Casimir inequalities for the spin-(1, 3/2, ½, 1) Heisenberg chain of linked three-pointed stars

Each cell n ∈ ℤ has spins aₙ, bₙ, cₙ and dₙ of lengths 1, 3/2, ½ and 1 (ħ = 1), and

H = Σₙ [2 (aₙ·bₙ + bₙ·cₙ + bₙ·dₙ) + dₙ·aₙ₊₁].

Bound the ground-state energy per cell, e, in exact rationals by adding angular momenta.

Bounds and percentage ranges are rounded outwards (lower ends down, upper ends up). The gap and percentages come from the printed bounds.

Averaged over n, let x = ⟨aₙ·bₙ + bₙ·dₙ⟩/2, y = ⟨bₙ·cₙ⟩ and z = ⟨dₙ·aₙ₊₁⟩, so that e = 4x + 2y + z. A block here is two groups of spins, with one coupling inside each and one between them. The pairs in a group of total length A add up to [A(A + 1) − Σs(s + 1)]/2, and groups of lengths A ≥ B have a scalar product in [−B(A + 1), AB]. A block's lowest level, averaged over its images under the lattice's symmetries, is a linear inequality on the means, and a linear program combines these.

Single bonds give x ≥ −5/2, y ≥ −5/4 and z ≥ −2, so e ≥ −10 − 5/2 − 2 = −29/2 = −14.5.

Blocks of three spins:
- b₁·(a₁ + d₁) ≥ −3/2×(2 + 1), so x ≥ −9/4 (the last optimum had −5/2).
- a₂·(d₁ + b₂) ≥ −1×(5/2 + 1), so x + z ≥ −7/2 (was −9/2).
Then e = 3x + (x + z) + 2y ≥ −27/4 − 7/2 − 5/2 = −51/4 = −12.75. An optimal point is x = −9/4, y = −5/4, z = −5/4.

Blocks of four spins:
- b₁·(a₁ + c₁ + d₁) ≥ −3/2×(5/2 + 1), so 2x + y ≥ −21/4 (was −23/4).
Then e = (3/2)(2x + y) + (x + z) + (1/2)y ≥ −63/8 − 7/2 − 5/8 = −12. An optimal point is x = −2, y = −5/4, z = −3/2. Such blocks of five or six gain nothing in x, y and z alone.

All two-group blocks of up to six among seven consecutive spins (ordered a₁, b₁, c₁, d₁, a₂, …), with 16 unknowns, stay at −12.

From above, take products of blocks in which two groups at full length are coupled to their least total spin. The projection theorem gives the moments, and a bond between blocks has their product. Periods of 1 and 2 cells were searched.
- Single spins, repeated every two cells: point a₁, c₁, d₁, b₂ up and b₁, a₂, c₂, d₂ down. Then x = −3/2, y = −3/4 and z = −1, so e ≤ −17/2 = −8.5.
- Pairs: nothing lower was found.
- Up to five spins, repeated every two cells: couple a₁ + c₁ + d₁ (spin 5/2) with b₁ to total spin 1, pointing up, so that, for example, ⟨b₁·c₁⟩ = −21/20, ⟨a₁·b₁⟩ = −21/10, ⟨cᶻ₁⟩ = 7/20, ⟨aᶻ₁⟩ = 7/10 and ⟨bᶻ₁⟩ = −3/4; likewise a₂ + c₂ + d₂ with b₂, pointing down. Then x = −21/10, y = −21/20 and z = −49/100, so e ≤ −1099/100 = −10.99.

Numerically, locally translation-invariant density matrices on 7 spins certify e ≥ −11.598 (0.8 s for the best cluster tried), and a matrix-product state of bond dimension 32 certifies e ≤ −11.418 (1 s). The gap between the rational bounds −12 and −1099/100 is 1.01, about 8.8% of |e| ≈ 11.418. By the numerical bounds, the rational lower bound's own error is 39 to 58% of that gap.

The matrix-product state has x = −2.021, y = −1.118 and z = −1.097 (uncertified). Its excess over −12, which includes its own error, is the sum of each inequality's slack times its multiplier:

inequality | slack | multiplier | product
2x + y ≥ −21/4 | 0.090 | 3/2 | 0.135
x + z ≥ −7/2 | 0.382 | 1 | 0.382
y ≥ −5/4 | 0.132 | 1/2 | 0.066

These products, from the rounded means, add up to 0.583.

With coupling J on the z bonds, e = 4x + 2y + Jz. The inequalities above give:

J | optimal x, y, z | e ≥
0 to 4 | −2, −5/4, −3/2 | −21/2 − (3/2)J
4 to 8 | −3/2, −5/4, −2 | −17/2 − 2J